Ranking eight arrangements of two electrons on four charges 1/3 at R = 5 bohr

Two electrons move in the continuum around fixed charges Z = 1/3, 1/3, 1/3 and 1/3. In atomic units Ĥ is the sum of h = −∇²/2 − ΣZ/r for each electron and the Coulomb energies among the electrons and among the centres. With R = 5, the shapes are:
(a) X(1), X(2), X(3) and X(4) lie on a line in that order, with spacing R (D∞h)
(b) X(1), X(2), X(3) and X(4) lie on a line in that order, with spacings R, 2R/3 and R (D∞h)
(c) X(1), X(2), X(3) and X(4) lie on a line in that order, with spacings R, 3R/2 and R (D∞h)
(d) X(1), X(2), X(3) and X(4) lie on a line in that order, with spacings R, 2R and R (D∞h)
(e) X(2), X(3) and X(4) form an equilateral triangle, at a distance R from X(1) at its centre (D3h)
(f) X(1), X(2), X(3) and X(4) go round a square of side R (D4h, in the xy plane, with X(1) at (3.54, 0, 0))
(g) X(1), X(2), X(3) and X(4) form a regular tetrahedron of edge R (Td)
(h) X(1), X(2), X(3) and X(4) go round a rhombus of side R, whose angle at X(1) is 60° (D2h, in the xy plane, with X(1) at (4.33, 0, 0) and X(2) at (0, 2.50, 0))
How are their lowest singlets and triplets ordered?

Bounds are rounded outwards (lower ones down, upper ones up). Widths come from the printed bounds.

Each shape's own Coulomb energy, and certified bounds on its lowest one-electron levels, are:

shape | centres' energy | lower bounds on the levels of h
(a) | 3·(1/9)/5 + 2·(1/9)/10 + (1/9)/15 ≈ 0.096 | 1σg −0.2295, 1σu −0.1900, 2σg −0.1452
(b) | (1/9)/3.333 + 2·(1/9)/5 + 2·(1/9)/8.333 + (1/9)/13.333 ≈ 0.113 | 1σg −0.2602, 1σu −0.1934, 2σg −0.1521
(c) | 2·(1/9)/5 + (1/9)/7.5 + 2·(1/9)/12.5 + (1/9)/17.5 ≈ 0.083 | 1σg −0.2005, 1σu −0.1840, 2σg −0.1364
(d) | 2·(1/9)/5 + (1/9)/10 + 2·(1/9)/15 + (1/9)/20 ≈ 0.076 | 1σg −0.1839, 1σu −0.1776, 2σg −0.1277
(e) | 3·(1/9)/5 + 3·(1/9)/8.66 ≈ 0.105 | 1a₁′ −0.2511, 1e′ −0.1776, 1a₂″ −0.1332
(f) | 4·(1/9)/5 + 2·(1/9)/7.071 ≈ 0.120 | 1a₁g −0.2711, 1eu −0.1927, 1a₂u −0.1432
(g) | 6·(1/9)/5 ≈ 0.133 | 1a₁ −0.2951, 1t₂ −0.1863, 2a₁ −0.1215
(h) | 5·(1/9)/5 + (1/9)/8.66 ≈ 0.124 | 1ag −0.2787, 1b₃u −0.1993, 1b₂u −0.1817

The electrons' repulsion is positive, so filling those levels gives a lower bound, called bare. Bazley's bound restores part of the repulsion, by the Cauchy–Schwarz inequality 1/r₁₂ ≥ (Q r₁₂ Q)⁻¹ on a set Q of orbital pairs. Correlated Gaussians give the upper bound. If that lies below Bazley's bound ρ on the next level of the same symmetry (or a later one, if several are treated together), their residual, weighted by the inverse kinetic energy, gives a third lower bound (Temple and Lehmann). The lowest singlet has no node and so is totally symmetric, while for other spins the lower bounds are taken over every symmetry and Gaussians are tried in the likeliest. The leading configurations' weights are uncertified. Energies below include the centres' own, unrounded. Each enclosure's width is divided by the difference between the table's highest and lowest upper bounds, and braces group overlapping enclosures.

singlet | lowest found | bare | Bazley | best enclosure | width
(a) | ¹Σg⁺ (1σg)² 46% | −0.363 | −0.218 | [−0.21657702, −0.21657576] | 0.0041%
(b) | ¹Σg⁺ (1σg)² 49% | −0.408 | −0.223 | [−0.22154433, −0.22154187] | 0.0080%
(c) | ¹Σg⁺ (1σg)² 44% | −0.318 | −0.215 | [−0.214479212, −0.214478616] | 0.0019%
(d) | ¹Σg⁺ (1σg)² 45% | −0.292 | −0.215 | [−0.214707691, −0.214707432] | 0.00084%
(e) | ¹A₁′ (1a₁′)² 65% | −0.398 | −0.218 | [−0.216207378, −0.216206405] | 0.0032%
(f) | ¹A₁g (1a₁g)² 75% | −0.422 | −0.235 | [−0.23347488, −0.23347308] | 0.0058%
(g) | ¹A₁ (1a₁)² 77% | −0.457 | −0.247 | [−0.24532470, −0.24531970] | 0.016%
(h) | ¹Ag (1ag)² 72% | −0.434 | −0.238 | [−0.23668333, −0.23668118] | 0.0070%

So (g) < (h) < (f) < (b) < (a) < (e) < (d) < (c), with (g) the lowest of these by at least 0.00863637. Of 28 comparisons with the upper bounds, the bare bounds settle 0, Bazley's 26 and the best 28. Without the centres' energy the order is (g) < (h) < (f) < (b) < (e) < (a) < (c) < (d).

triplet | lowest found | bare | Bazley | best enclosure | width
(a) | ³Σu⁺ 1σg 1σu 81% | −0.324 | −0.215 | [−0.21384225, −0.21384109] | 0.0052%
(b) | ³Σu⁺ 1σg 1σu 82% | −0.341 | −0.215 | [−0.21367140, −0.21366931] | 0.0094%
(c) | ³Σu⁺ 1σg 1σu 85% | −0.302 | −0.215 | [−0.214052767, −0.214052279] | 0.0022%
(d) | ³Σu⁺ 1σg 1σu 91% | −0.286 | −0.215 | [−0.214649541, −0.214649260] | 0.0013%
(e) | ³E′ 1a₁′ 1e′ 85% | −0.324 | −0.193 | [−0.192513, −0.192359] | 0.69%
(f) | ³Eu 1a₁g 1eu 87% | −0.344 | −0.203 | [−0.2013827, −0.2012989] | 0.38%
(h) | ³B₃u 1ag 1b₃u 87% | −0.355 | −0.213 | [−0.2124101, −0.2123769] | 0.15%

No triplet was enclosed for (g). For the others (d) < (c) < (a) < (b) < (h) < (f) < (e), with (d) the lowest of these by at least 0.000596493. Of 21 comparisons with the upper bounds, the bare bounds settle 0, Bazley's 15 and the best 21. Without the centres' energy the order is (h) < (b) < (f) < (a) < (e) < (c) < (d).